Bound states of a waveguide dead end with one lead

· A B · · · · · ·
· · C D · · E · ·
· · F G H I J K L
M N O P Q · R S ·
· · · · ↓ · T · ·

A to T are unit squares. The arrow continues its row or column to infinity. With hard walls, bound the eigenvalues λₙ of −∇² below the continuum.

Bounds are rounded outwards (lower ones down, upper ones up). Gaps and binding energies come from the printed numbers.

The lead is 1 wide, so the continuum's edge is π² = 9.869604. Hersch's method gives each shared border its own number p, and adds p∫ψ² over that border to the energy on one side and −p∫ψ² on the other, which changes nothing in total. Each piece then separates into intervals with these Robin coefficients at their ends (∞ at walls), and λ₁ is at least the lowest piece's level. The table gives each interval's two coefficients and its ground state, with rounded constants and coordinates measured within the piece, and adds up the exact levels, each rounded down.

piece | x ends: ground state | y ends: ground state | level ≥
A | (∞, −2.75): sinh(2.73x) | (∞, ∞): sin(πy) | −7.44 + 9.86 = 2.42
B | (2.75, ∞): sin(2.42(1−x)) | (−1.94, ∞): sinh(1.85(1−y)) | 5.85 − 3.41 = 2.44
C | (∞, −0.11): sin(1.50x) | (−0.57, 1.94): sin(0.425(1−y) + 0.22) | 2.24 + 0.18 = 2.42
D | (0.11, ∞): sin(1.64(1−x)) | (−1.08, ∞): sinh(0.494(1−y)) | 2.68 − 0.25 = 2.43
E | (∞, ∞): sin(πx) | (−2.75, ∞): sinh(2.73(1−y)) | 9.86 − 7.44 = 2.42
F | (∞, −0.38): sin(1.28x) | (0.29, 0.57): cos(0.887y − 0.32) | 1.64 + 0.78 = 2.42
G | (0.38, 1.08): cos(1.11x − 0.33) | (0.35, 1.08): cos(1.09y − 0.31) | 1.22 + 1.18 = 2.40
H | (−1.08, 2.71): sinh(0.925(1−x) + 0.36) | (0.45, ∞): sin(1.81(1−y)) | −0.86 + 3.29 = 2.43
I | (−2.71, 0.71): cosh(2.72(1−x) + 0.27) | (∞, ∞): sin(πy) | −7.42 + 9.86 = 2.44
J | (−0.71, 0.93): sinh(0.641(1−x) + 0.85) | (1.31, 2.75): sin(1.68(1−y) + 0.55) | −0.42 + 2.83 = 2.41
K | (−0.93, 2.75): sinh(0.681(1−x) + 0.25) | (0.22, ∞): sin(1.70(1−y)) | −0.47 + 2.88 = 2.41
L | (−2.75, ∞): sinh(2.73(1−x)) | (∞, ∞): sin(πy) | −7.44 + 9.86 = 2.42
M | (∞, −2.75): sinh(2.73x) | (∞, ∞): sin(πy) | −7.44 + 9.86 = 2.42
N | (2.75, −2.73): sinh(2.73x + 2.8) | (∞, ∞): sin(πy) | −7.46 + 9.86 = 2.40
O | (2.73, −0.46): sin(0.753x + 0.27) | (∞, −0.29): sin(1.36y) | 0.56 + 1.85 = 2.41
P | (0.46, 0.3): cos(0.842x − 0.50) | (∞, −0.35): sin(1.31y) | 0.70 + 1.71 = 2.41
Q | (−0.3, ∞): sin(1.35(1−x)) | (2.73, −0.45): sin(0.766y + 0.27) | 1.82 + 0.58 = 2.40
R | (∞, 0.86): sin(1.98x) | (2.75, −1.31): sinh(1.23y + 0.48) | 3.92 − 1.51 = 2.41
S | (−0.86, ∞): sin(0.639(1−x)) | (∞, −0.22): sin(1.42y) | 0.40 + 2.00 = 2.40
T | (∞, ∞): sin(πx) | (∞, −2.75): sinh(2.73y) | 9.86 − 7.44 = 2.42

The lead at Q, with p = −2.73, has π² − 2.73² ≥ 2.41. So λ₁ ≥ 2.40.

Cutting off a lead 1.5 widths down with a Robin wall of coefficient κ leaves a tail that costs at least its threshold minus κ². So λₙ is at least the smaller of that and the cut region's n-th level, which finite elements bound by Lehmann–Goerisch. The same functions, with tails that decay at the rate κ, give upper bounds. Binding is the edge minus the upper bound.

n | κ | lower | upper | binding/edge | gap/binding
1 | 2.695 | 2.60103 | 2.60105 | 73.6% | 0.00028%
2 | 2.416 | 4.02720 | 4.02727 | 59.2% | 0.0012%
3 | 2.18 | 5.11401 | 5.11406 | 48.2% | 0.0011%
4 | 1.85 | 6.44349 | 6.44356 | 34.7% | 0.0020%
5 | 1.233 | 8.34716 | 8.34729 | 15.4% | 0.0085%
6 | 1.022 | 8.82417 | 8.82430 | 10.6% | 0.012%
7 | 0.6842 | 9.40106 | 9.40122 | 4.75% | 0.034%
8 | 0.01151 | 9.86920 | 9.86947 | 0.0014% | 201%

Neumann cuts at the arrows' tails leave level 9 at or above 9.968, so exactly eight levels lie below the edge. The maps give the trial probabilities in percent (uncertified), with the sign of ψ, or ± where both signs matter.

n = 1, with under 1% in the lead:
 · <1 <1  ·  ·  ·  ·  ·  ·
 ·  ·  5  6  ·  · <1  ·  ·
 ·  · 17 35  7 <1 <1 <1 <1
<1 <1  7 17  6  · <1 <1  ·
 ·  ·  ·  ·  ·  · <1  ·  ·

n = 2, with under 1% in the lead (rounding makes the sum 101%):
  ·  <1  <1   ·   ·   ·   ·   ·   ·
  ·   ·  <1  <1   ·   ·  +1   ·   ·
  ·   ·  <1  <1  <1  +1 +33 +23  +1
 <1  <1  <1  <1  <1   · +23 +18   ·
  ·   ·   ·   ·   ·   ·  +1   ·   ·

n = 3, with 1% in the lead:
  ·  <1  −1   ·   ·   ·   ·   ·   ·
  ·   · −18 −10   ·   ·  <1   ·   ·
  ·   · −13 ±10 +15  +1  <1  <1  <1
 <1  <1  <1 +12 +19   ·  <1  <1   ·
  ·   ·   ·   ·   ·   ·  <1   ·   ·

n = 4, with under 1% in the lead:
  ·  <1  −2   ·   ·   ·   ·   ·   ·
  ·   · −11 −10   ·   ·  <1   ·   ·
  ·   · ±11  ±8 −10  −1  <1  <1  <1
 <1  +2 +30 +10  −5   ·  <1  <1   ·
  ·   ·   ·   ·   ·   ·  <1   ·   ·

n = 5, with under 1% in the lead:
  ·  <1  <1   ·   ·   ·   ·   ·   ·
  ·   ·  <1  <1   ·   ·  +9   ·   ·
  ·   ·  <1  <1  +1 +13 +42  −8  −1
 <1  <1  +1  −1  <1   ·  −7 −16   ·
  ·   ·   ·   ·   ·   ·  −1   ·   ·

n = 6, with 5% in the lead:
  ·  +5 +21   ·   ·   ·   ·   ·   ·
  ·   · +19  ±3   ·   ·  <1   ·   ·
  ·   ·  ±1 −19  ±2  <1  <1  <1  <1
 <1  +2  +6  +4 +13   ·  <1  <1   ·
  ·   ·   ·   ·   ·   ·  <1   ·   ·

n = 7, with under 1% in the lead:
  ·  <1  <1   ·   ·   ·   ·   ·   ·
  ·   ·  <1  <1   ·   ·  −1   ·   ·
  ·   ·  <1  <1  <1  +1  ±4 −35  −8
 <1  <1  <1  <1  <1   · +37  ±5   ·
  ·   ·   ·   ·   ·   ·  +9   ·   ·

n = 8, with 94% in the lead:
 · <1 +1  ·  ·  ·  ·  ·  ·
 ·  · <1 <1  ·  · <1  ·  ·
 ·  · <1 <1 +2 +1 <1 <1 <1
<1 <1 +1 <1 −1  · <1 <1  ·
 ·  ·  ·  ·  ·  · <1  ·  ·